The one-dimensional soft-Coulomb model of [He–H–H–H]²⁺

Three electrons on a continuous line repel by w(r) = 1/√(r² + 2.25), in atomic units. Fixed nuclei of charges 2, 1, 1 and 1 at x = −4.5, −2, 0.5 and 4.5 attract each with v(x) = −2/√((x + 4.5)² + 2.25) − 1/√((x + 2)² + 2.25) − 1/√((x − 0.5)² + 2.25) − 1/√((x − 4.5)² + 2.25). E is the lowest doublet, and E′ the lowest quartet. Nuclear repulsion is not included.

Bounds, including those on v, orbital energies and Onsager's cost, are rounded outwards (lower ones down, upper ones up). Gaps and the percentage recovered come from the printed numbers.

Cutting the line at ±14 with Neumann conditions can only lower E, and v ≥ −0.414 outside. With one, two or three electrons out there, their repulsion dropped and the rest bounded as below, the energy is at least −3.149 − 0.414 = −3.563, −1.799 − 2 × 0.414 = −2.627 or −3 × 0.414 = −1.242. So a lower bound for |x| < 14 holds on the whole line, up to −3.563.

At the nuclei, v(−4.5) = −4/3 − 1/√8.5 − 1/√27.25 − 1/√83.25 = −1.977, v(−2) = −2/√8.5 − 2/3 − 1/√8.5 − 1/√44.5 = −1.846, v(0.5) = −2/√27.25 − 1/√8.5 − 2/3 − 1/√18.25 = −1.627 and v(4.5) = −2/√83.25 − 1/√44.5 − 1/√18.25 − 2/3 = −1.270. Inside the cuts, orbitals 1 to 4 have energies of at least −1.799, −1.538, −1.297, −1.115. Dropping w gives E ≥ −2 × 1.799 − 1.538 = −5.136.

Onsager: w is positive definite, so the three electrons with countercharges 1.1, 0.8, 0.6 and 0.4 at −4.5, −2, 0.5 and 4.5 have energy ≥ 0, self-terms included. In place of their repulsion, v becomes −0.9/√((x + 4.5)² + 2.25) − 0.2/√((x + 2)² + 2.25) − 0.4/√((x − 0.5)² + 2.25) − 0.6/√((x − 4.5)² + 2.25), at a cost of ½(3 + 1.1² + 0.8² + 0.6² + 0.4²)w(0) + 1.36w(2.5) + 0.24w(4) + 0.66w(5) + 0.32w(6.5) + 0.44w(9) ≤ 2.536. The new levels inside the cuts give E ≥ −2 × 0.669 − 0.556 − 2.536 = −4.430, recovering 67% of w's effect (about 1.05).

A preliminary trial state gives E ≤ −4.08. Bazley's inequality w ≥ P[P(w + c)⁻¹P]⁻¹P − c holds for any projection P and shift c > 0. If P keeps the orbital products with energy under the cutoff −4.08 + 3c, all others stay at or above −4.08, and a finite matrix gives the bound. Projected singly, the pairs in the orbitals (1,1,2), even or odd under exchange, would trade means for harmonic means:
pair | number | ⟨w⟩ | 1/⟨1/(w + 0.05)⟩ − 0.05
(1,1) even | 1 | 0.491 | 0.448
(1,2) odd | 1.5 | 0.380 − 0.074 ≈ 0.306 | 0.278
(1,2) even | 0.5 | 0.380 + 0.074 ≈ 0.454 | 0.395
First order is about −5.136 + 0.491 + 1.5 × 0.306 + 0.5 × 0.454 ≈ −3.959. The cutoff −3.93 keeps 32 doublets and gives −4.089. The best trial state's main configurations in the first eight orbitals have these uncertified weights.
orbitals | energy | in that matrix's lowest state | in the best trial state
(1,1,2) | −2 × 1.799 − 1.538 = −5.136 | 0.5978 | 0.5905
(1,1,3) | −2 × 1.799 − 1.297 = −4.895 | 0.2479 | 0.2465
(1,1,4) | −2 × 1.799 − 1.115 = −4.713 | 0.0967 | 0.0999
(1,2,3) | −1.799 − 1.538 − 1.297 = −4.634 | 0.0369 | 0.0373
(2,2,3) | −2 × 1.538 − 1.297 = −4.373 | 0.0049 | 0.0063
(1,2,4) | −1.799 − 1.538 − 1.115 = −4.452 | 0.0032 | 0.0038
(1,3,4) | −1.799 − 1.297 − 1.115 = −4.211 | 0.0029 | 0.0033
all others | – | 0.0097 | 0.0124

Rayleigh–Ritz with walls at ±14 gives upper bounds, and gaps are relative to w's effect, 1.05.
c | cutoff | Neumann states | lower | upper | gap | time
0.05 | −3.93 | 32 | −4.0887 | −4.0821 | 0.63% | 40 ms
0.2 | −3.48 | 77 | −4.0860 | −4.0840 | 0.19% | 40 ms
0.5 | −2.58 | 294 | −4.08493 | −4.08455 | 0.036% | 90 ms
1 | −1.08 | 1172 | −4.084709 | −4.084656 | 0.0050% | 0.76 s
So −4.084709 ≤ E ≤ −4.084656. The trial state has ⟨Σw⟩ ≈ 0.906 and largest natural occupations 1.962, 0.999, 0.031, 0.006, with 1.2823, 0.7749, 0.7024 and 0.2404 electrons nearest to x = −4.5, −2, 0.5 and 4.5.

The same method encloses the other state.
state | bound without w (inside the cuts) | main orbitals and weight | lower | upper | minus E
lowest quartet | −4.634 | (1,2,3), 63% | −3.867361 | −3.867350 | [0.217295, 0.217359]

Moving the four nuclei gives:
spacings | nuclear repulsion | that plus E | E′ − E
1.5, 1.5, 3 | 3w(1.5) + 3w(3) + w(4.5) + 2w(6) = 2.8428 | [−1.91424, −1.91397] | [0.40108, 0.40147]
2, 2, 3.5 | 2.3677 | [−2.02380, −2.02360] | [0.29110, 0.29139]
2.5, 2.5, 4 | 2.0153093 | [−2.069400, −2.069346] | [0.217295, 0.217359]
3, 3, 4.5 | 1.7479 | [−2.08275, −2.08242] | [0.16821, 0.16865]
4, 4, 5.5 | 1.3746 | [−2.06936, −2.06905] | [0.11123, 0.11160]
So along this path the total has a local minimum between (2.5, 2.5, 4) and (4, 4, 5.5).